Quantum Max Cut on a graph with 7 vertices and 20 edges

On 7 qubits, hᵢⱼ = (1 − SWAPᵢⱼ)/2 projects on a singlet. Bound the top eigenvalue λ of Σ hᵢⱼ over the 20 edges 1–2, 1–3, 1–4, 1–5, 1–6, 2–3, 2–4, 2–5, 2–6, 2–7, 3–4, 3–5, 3–6, 3–7, 4–5, 4–6, 4–7, 5–6, 5–7, 6–7.

Bounds are rounded outwards (lower ones down, upper ones up). Percentages come from the printed bounds, and the share of λ that the matching achieves is rounded down.

Any state's score bounds λ from below. A maximum cut, {1,5,6,7} | {2,3,4}, misses 1–5, 1–6, 2–3, 2–4, 3–4, 5–6, 5–7, 6–7, and scores 12/2 as a product state. Singlets on the matching 1–6, 2–7, 3–5 leave 1/4 on the other edges, and score 3 + 17/4 = 7.25.

From above, a star of d edges has Σh ≤ (d+1)/2, so the positive parts of 2⟨h⟩ − 1 form a fractional matching. Its dual, yᵢ + yⱼ ≥ 1 with y = 1/2 on every vertex, gives λ ≤ (20 + 3.5)/2 = 11.75.

Squares of Hermitian operators are nonnegative, and expand by h² = h and {hᵢⱼ, hᵢₖ} = (hᵢⱼ + hᵢₖ − hⱼₖ)/2. Images are under the 240 symmetries generated by (5 6), (1 7), (4 5), (2 3) and (3 4).
  (9 − 4(h₁₂ + h₁₃ + h₁₄ + h₁₅ + h₁₆))² = 81 − 24(h₁₂ + h₁₃ + h₁₄ + h₁₅ + h₁₆) − 8(h₂₃ + h₂₄ + h₂₅ + h₂₆ + h₃₄ + h₃₅ + h₃₆ + h₄₅ + h₄₆ + h₅₆), weight 1, 2 images
  (9 − 4(h₁₂ + h₂₃ + h₂₄ + h₂₅ + h₂₆ + h₂₇))² ≤ 81 − 16(h₁₂ + h₂₃ + h₂₄ + h₂₅ + h₂₆ + h₂₇) − 8(h₁₃ + h₁₄ + h₁₅ + h₁₆ + h₃₄ + h₃₅ + h₃₆ + h₃₇ + h₄₅ + h₄₆ + h₄₇ + h₅₆ + h₅₇ + h₆₇) (non-edges dropped), weight 1, 5 images
The weighted sum is ≥ 0, with constant 2×81 + 5×81 = 567. Dropping non-edges, each coefficient of −h should reach 72:
  10 edges like 1–2: 24 + 16 + 4×8 = 72
  10 edges like 2–3: 5×8 + 2×16 = 72
So λ ≤ 567/72 = 7.875.

Diagonalization certifies 7.49999 ≤ λ ≤ 7.50001. Measured from the lower end, the stars are 57% off and these squares 5.0%. At level k of a hierarchy, a semidefinite program finds the best sum of squares of degree-k polynomials in Paulis or swaps:
  Pauli level 1 (3 moments): λ ≤ 8.3751, 12% off
  swap level 1 (7 moments): λ ≤ 7.8751, 5.0% off
  Pauli level 2 (7 moments): λ ≤ 7.8751, 5.0% off
  swap level 2 (10 moments): λ ≤ 7.50001, <0.001% off

Uncertified ⟨h⟩ at swap level 1 (in brackets, one of several top eigenstates, symmetrized), for one edge of each symmetry class: 0.45 (0.41) on 1–2, 0.34 (0.34) on 2–3. The relaxation puts 7.875 on the 21 pairs within {1…7}, where a total spin ≥ 1/2 allows (7 − 1)(7 + 3)/8 = 7.5. That constraint alone gives 7.50001, closing over 99% of the gap.

Total spin 7/2 scores 0. For each lower total spin S, the top eigenvalue, and its bound from swap level 1 with ⟨hS²⟩ = S(S+1)⟨h⟩ imposed:
  S = 5/2, irrep [6,1], dimension 7 − 1 = 6: 3.5; bound 3.501
  S = 3/2, irrep [5,2], dimension 21 − 7 = 14: 6; bound 6.001
  S = 1/2, irrep [4,3], dimension 35 − 21 = 14: 7.5; bound 7.501
Only S = 1/2 has a bound reaching λ.

By the printed squares alone, the matching achieves 7.25/7.875 ≥ 92.0% of λ.